Exactly solvable pieces for the spin-1/2 Heisenberg model on the kagome lattice with centred hexagons, J = (1/3, 1)

Spins 1/2 sit on the infinite kagome lattice with centred hexagons. Its 2D cell has four sites (A1 to A3, B), and A2(0,1) is A2 shifted by (0,1) cells. Each cell's twelve bonds form two symmetry classes:
class 1, J₁ = 1/3: A1–A2, A1–A2(0,1), A1–A3, A1–A3(−1,1), A2–A3, A2–A3(−1,0) (making a connected net)
class 2, J₂ = 1: A1–B, A1–B(−1,0), A2–B(−1,0), A2–B(0,−1), A3–B, A3–B(0,−1) (spokes, making a connected net)
H = Σ J Sᵢ·Sⱼ counts each bond once, with ħ = 1. Bound the ground-state energy per site, e.

Decimal bounds are rounded outwards (lower ones down, upper ones up). Gaps and percentages come from the printed numbers.

Let cₖ be the mean of ⟨S·S⟩ over class k. The classes have 3/2 and 3/2 bonds per site, so e = (1/2)c₁ + (3/2)c₂. An operator inequality on a small piece, averaged over its symmetry copies, constrains c₁ and c₂ in any state. Minimizing e under such constraints gives a lower bound. A piece's sites are numbered as listed, and a sum of spins shares its letter with its quantum number.

Single bonds allow −3/4 ≤ c₁, c₂ ≤ 1/4, so e ≥ −3/2, with the optimum c = (−3/4, −3/4).

Stars.
(a) On the six-arm star {B, A1, A3, A1(1,0), A2(1,0), A2(0,1), A3(0,1)}, K = S₂+…+S₇ and T = S₁+K give S₁·K = (1/2)T(T+1) − (1/2)K(K+1) − 3/8, with minimum −2 at (K, T) = (3, 5/2) (next −3/2 at (2, 3/2), then −1 at (1, 1/2)). Its six bonds of class 2 give 6c₂ ≥ −2, which the last optimum's −9/2 violates.
(b) The six-arm star {A1, A2, A3, B, A2(0,1), B(−1,0), A3(−1,1)} has the levels of (a). Its bonds 1–2, 1–3, 1–5, 1–7 (class 1) and 1–4, 1–6 (class 2) give 4c₁ + 2c₂ ≥ −2, which the last optimum's −9/2 violates.
By (a) and (b), e = (5/24)(6c₂) + (1/8)(4c₁ + 2c₂) ≥ −5/12 − 1/4 = −2/3, now at c = (−1/3, −1/3).

Simplices.
(c) On the triangle {A1, A3, B}, T = S₁+S₂+S₃ gives S₁·S₂ + S₁·S₃ + S₂·S₃ = (1/2)T(T+1) − 9/8, with minimum −3/4 at T = 1/2 (next 3/4 at 3/2). Its bonds 1–2 (class 1) and 1–3, 2–3 (class 2) give c₁ + 2c₂ ≥ −3/4, which the last optimum's −1 violates.
By (a) and (c), e = (1/12)(6c₂) + (1/2)(c₁ + 2c₂) ≥ −1/6 − 3/8 = −13/24, now at c = (−1/12, −1/3).

Complete multipartite pieces gain nothing, as c = (−1/12, −1/3) still satisfies the one inequality kept for these pieces: 2c₁ + 2c₂ ≥ −2, from equal weights on the square {A1, A2, A3, B(−1,0)} (opposite corners first).

Pieces with weighted inner bonds.
(d) On the three-triangle windmill {B, A1, A2(0,1), A3, A2(1,0), A1(1,0), A3(0,1)}, K = S₂+S₃, L = S₄+S₅, M = S₆+S₇, N = K+L+M and T = S₁+N give 2S₁·N + S₆·S₇ + S₄·S₅ + S₂·S₃ = T(T+1) − N(N+1) + (1/2)M(M+1) + (1/2)L(L+1) + (1/2)K(K+1) − 3, with minimum −13/4 at (K, L, M, N, T) = (0, 0, 1, 1, 1/2), (0, 1, 1, 2, 3/2) and (1, 1, 1, 3, 5/2) (next −9/4), up to swapping like groups of sites. Its bonds 2–3, 4–5, 6–7 (class 1) and 1–2, 1–3, 1–4, 1–5, 1–6, 1–7 (class 2), counted with their weights, give 3c₁ + 12c₂ ≥ −13/4, which the last optimum's −17/4 violates.
(e) The three-triangle windmill {A1, A2, B(−1,0), A3, B, A2(0,1), A3(−1,1)} has the levels of (d). Its bonds 1–2, 1–4, 1–6, 1–7, 6–7 (class 1) and 1–3, 1–5, 2–3, 4–5 (class 2), counted with their weights, give 9c₁ + 6c₂ ≥ −13/4, which the last optimum's −11/4 satisfies.
By (d) and (e), e = (7/60)(3c₁ + 12c₂) + (1/60)(9c₁ + 6c₂) ≥ −91/240 − 13/240 = −13/30, now at c = (−13/60, −13/60).

Trial states give upper bounds.
Put B down and A1, A2 and A3 up in every cell. Then 0 of 6 and 6 of 6 bonds are antiparallel, so c = (1/4, −1/4) and e ≤ −1/4 = −0.25.
On each antiparallel bond, with i up and j down, now apply exp(−2iθ SˣᵢSʸⱼ), and write s = sin θ, u = cos θ. These gates commute, and a partner of spin S shortens a site's mean spin by u^(2S). Summing 2S over a site's partners gives m = 2 (A1, A2, A3) and 6 (B). With g = uᵐ⁻¹, a gated bond's ⟨S·S⟩ is multiplied by gᵢgⱼ + s(gᵢ + gⱼ), and any other's by u^(2S) for each partner that its ends don't share:
  c₁ = (1/4)u²
  c₂ = −(1/4)u⁶ − (1/4)su − (1/4)su⁵
At s = 0.3, c ≈ (0.2275, −0.3192) and e ≤ −0.3650.
Or isolate the tailed triangles {B, A2(1,0), A1, A2(0,1)} and {B(0,1), A3(0,2), A1(0,1), A3(0,1)}, repeated by (1,0) and (1,−2). Rotation-averaged ground states make all other bonds vanish. On {B, A2(1,0), A1, A2(0,1)}, K = S₃+S₄, L = S₂+K and T = S₁+L give S₁·L + (1/3)S₃·S₄ = (1/2)T(T+1) − (1/2)L(L+1) + (1/6)K(K+1) − 5/8, with minimum −7/6 at (K, L, T) = (1, 3/2, 1). So e ≤ (−2 × 7/6)/8 = −7/24 < −0.2916.

Each row keeps the pieces above it, except in the last column. Gaps run from the exact fractions above to the −0.3650 of the gated state, relative to its magnitude.
pieces added | inequalities kept for these pieces (the strongest for each left side) | e ≥ | gap | e ≥ from these and single bonds
single bonds | 4 | −1.5000 | 311% | −1.5000
stars | 6 | −0.6667 | 83% | −0.6667
simplices | 2 | −0.5417 | 48% | −0.6250
complete multipartite pieces | 1 | −0.5417 | 48% | −1.2500
pieces with weighted inner bonds | 34 | −0.4334 | 19% | −0.4334
The last column also rests on:
  for simplices, e = (1/4)(−c₁) + (3/4)(c₁ + 2c₂) ≥ −1/16 − 9/16 = −5/8
  for complete multipartite pieces, e = c₂ + (1/4)(2c₁ + 2c₂) ≥ −3/4 − 1/2 = −5/4
Of the inequalities kept in all rows together, 37 aren't printed above, as no bound in the table needs them.

So −0.4334 ≤ e ≤ −0.3650. The gated state leaves slack 0.1021 in (d) and 3.3823 in (e). Multiplied by 7/60 and 1/60, that is 17% and 82% of the gap of 0.0684 (99% in all, owing to rounding). With e ≤ −0.3650, single bonds and the lettered inequalities force c₁ ≥ −0.256; −0.334 ≤ c₂ ≤ −0.158.